Order of two Bloch levels at k = (1, 0, −1/2) in a base-centred monoclinic lattice with space group C2/m

A particle in the infinite continuum has H = −∇² + V, with

V = −0.4 C₁ + 0.8 C₂
C₁ = cos z
C₂ = cos x cos y

The coordinates are the phases bᵢ·r of the conventional cell's reciprocal basis, so ∇² = ∂x² + 0.5∂x∂z + 1.25∂y² + 1.5∂z², with energies in units of ħ²b₁²/2m. Reciprocal vectors G = (h, j, l) have integer entries with h + j even, and |G|² = h² + 0.5hl + 1.25j² + 1.5l².

At Bloch vector k = (1, 0, −1/2), sector A is even under (x, y, z) → (−x, y, −z) and (x, −y, z). Sector B is even under (x, −y, z), and odd under (−x, −y, −z). Bound their lowest levels, E_A and E_B, and Δ = E_B − E_A.

Bounds are rounded outwards (lower ones down, upper ones up). Percentages, and bounds on Δ for this V, come from the printed numbers.

Term by term, V ≥ v = −(0.4×1 + 0.8×1) = −1.2.

Sector A has symmetrized waves of kinetic energy 1.125, 1.625, 1.625, …, of which eight are needed.

function | kinetic energy t | mean square
f₁ = cos(x − z/2) | 1.125 | 1/2
f₂ = cos(x + z/2) | 1.625 | 1/2
f₃ = cos y cos(z/2) | 1.625 | 1/4
f₄ = cos(x − 3z/2) | 3.625 | 1/2
f₅ = cos y cos(3z/2) | 4.625 | 1/4
f₆ = cos(2x − z/2) cos y | 5.125 | 1/4
f₇ = cos(x − z/2) cos 2y | 6.125 | 1/4
f₈ = cos(x + z/2) cos 2y | 6.625 | 1/4

C₁f₁ = (1/2) f₂ + (1/2) f₄
C₂f₁ = (1/2) f₃ + (1/2) f₆
Vf₁ = −0.2 f₂ + 0.4 f₃ − 0.2 f₄ + 0.4 f₆
C₁f₃ = (1/2) f₃ + (1/2) f₅
C₂f₃ = (1/4) f₁ + (1/4) f₂ + (1/4) f₇ + (1/4) f₈
Vf₃ = 0.2 f₁ + 0.2 f₂ − 0.2 f₃ − 0.2 f₅ + 0.2 f₇ + 0.2 f₈

So f₁ has energy θ = 1.125, and squared couplings (after normalization) w₂ = 0.2² = 0.04, w₃ = 0.4²/2 = 0.08, w₄ = 0.2² = 0.04 and w₆ = 0.4²/2 = 0.08. Orthogonal to f₁ and f₃, H ≥ t + v ≥ 1.625 − 1.2 = 0.425. So E = 0.258 is a lower bound if the Schur complement of H − E on f₁ and f₃ is nonnegative. Each other function lowers that by at most the product of its couplings over t + v − E, which leaves 1/2 × [[a, b], [b, c]], with
a = 0.867 − 0.04/0.167 − 0.04/2.167 − 0.08/3.667 ≥ 0.5872
c = 0.5835 − 0.04/0.167 − 0.02/3.167 − 0.02/4.667 − 0.02/5.167 ≥ 0.3295
|b| = |0.2 + 0.04/0.167| ≤ 0.4396
As a > 0 and ac ≥ b², E_A ≥ 0.258. From above, f₁ + u f₃ has energy (1.125 + 0.4 u + 0.7125 u²)/(1 + 0.5 u²), and u = −0.85 gives E_A ≤ 0.955.

Sector B starts at t = 1.125, 1.625, 1.625, …, of which eight are needed.

function | t | mean square
g₁ = sin(x − z/2) | 1.125 | 1/2
g₂ = sin(x + z/2) | 1.625 | 1/2
g₃ = cos y sin(z/2) | 1.625 | 1/4
g₄ = sin(x − 3z/2) | 3.625 | 1/2
g₅ = cos y sin(3z/2) | 4.625 | 1/4
g₆ = sin(2x − z/2) cos y | 5.125 | 1/4
g₇ = sin(x − z/2) cos 2y | 6.125 | 1/4
g₈ = sin(x + z/2) cos 2y | 6.625 | 1/4

C₁g₁ = (1/2) g₂ + (1/2) g₄
C₂g₁ = −(1/2) g₃ + (1/2) g₆
Vg₁ = −0.2 g₂ − 0.4 g₃ − 0.2 g₄ + 0.4 g₆
C₁g₃ = −(1/2) g₃ + (1/2) g₅
C₂g₃ = −(1/4) g₁ + (1/4) g₂ − (1/4) g₇ + (1/4) g₈
Vg₃ = −0.2 g₁ + 0.2 g₂ + 0.2 g₃ − 0.2 g₅ − 0.2 g₇ + 0.2 g₈

Here θ = 1.125, and w₂ = 0.2² = 0.04, w₃ = 0.4²/2 = 0.08, w₄ = 0.2² = 0.04 and w₆ = 0.4²/2 = 0.08. Keeping g₁ and g₃, with E = 0.339 below 1.625 − 1.2:
a = 0.786 − 0.04/0.086 − 0.04/2.086 − 0.08/3.586 ≥ 0.2793
c = 0.743 − 0.04/0.086 − 0.02/3.086 − 0.02/4.586 − 0.02/5.086 ≥ 0.2631
|b| = |−0.2 + 0.04/0.086| ≤ 0.2652
As a > 0 and ac ≥ b², E_B ≥ 0.339. From above, g₁ + u g₃ has energy (1.125 − 0.4 u + 0.9125 u²)/(1 + 0.5 u²), and u = 0.5 gives E_B ≤ 1.025.

So far −0.616 ≤ Δ ≤ 0.767, which leaves the order open. Now let P project on a sector's n functions of least kinetic energy, listed above or not. Ritz's upper bound ignores the rest. Schur's lower bound keeps the couplings to them, but lowers V to −1.2 among them. Aronszajn's lowers W = V + 1.2 ≥ 0 to WP(PWP)⁻¹PW, and also bounds the second level, which Temple's inequality needs.

sector | n | Ritz (upper) | Schur | Aronszajn | Temple | (upper − best lower)/splitting | time
A | 1 | 1.13 | 0.27 | 0.36 | no bound | 430% | 4 ms
A | 3 | 0.826 | 0.782 | 0.784 | 0.639 | 23% | 4 ms
A | 7 | 0.8006 | 0.7914 | 0.7919 | 0.7447 | 4.9% | 4 ms
A | 18 | 0.793151 | 0.793121 | 0.793122 | 0.792714 | 0.016% | 5 ms
A | 41 | 0.79312389 | 0.79312387 | 0.79312387 | 0.79312355 | 1.1×10⁻⁵% | 6 ms
B | 1 | 1.13 | 0.27 | 0.36 | no bound | 430% | 4 ms
B | 3 | 1.008 | 0.954 | 0.957 | 0.691 | 28% | 4 ms
B | 7 | 0.9746 | 0.9714 | 0.9716 | 0.9438 | 1.7% | 16 ms
B | 18 | 0.972276 | 0.972254 | 0.972254 | 0.971727 | 0.012% | 5 ms
B | 41 | 0.97225643 | 0.97225641 | 0.97225641 | 0.97225620 | 1.1×10⁻⁵% | 7 ms

Hence 0.17913252 ≤ Δ ≤ 0.17913256, and A is lower. Among all the levels at this k (uncertified), E_A is band 1 and E_B is band 2.

First-order perturbation theory gives Δ = 0, missing the splitting. Second order gives 1.125 − 0.12/0.5 − 0.04/2.5 − 0.08/4 ≈ 0.849 for A, which is provably too high, by about 31% of |Δ|. For B it gives 1.125 − 0.12/0.5 − 0.04/2.5 − 0.08/4 ≈ 0.849, which is provably too low, by about 69% of |Δ|.

With λV in place of V, second order predicts Δ ≈ 0 at every λ.

λ | certified Δ
−1 | [−0.180, −0.179]
0.25 | [0.00568, 0.00569]
0.5 | [0.0383, 0.0384]
1 | [0.179, 0.180]
2 | [0.539, 0.540]
4 | [1.23, 1.24]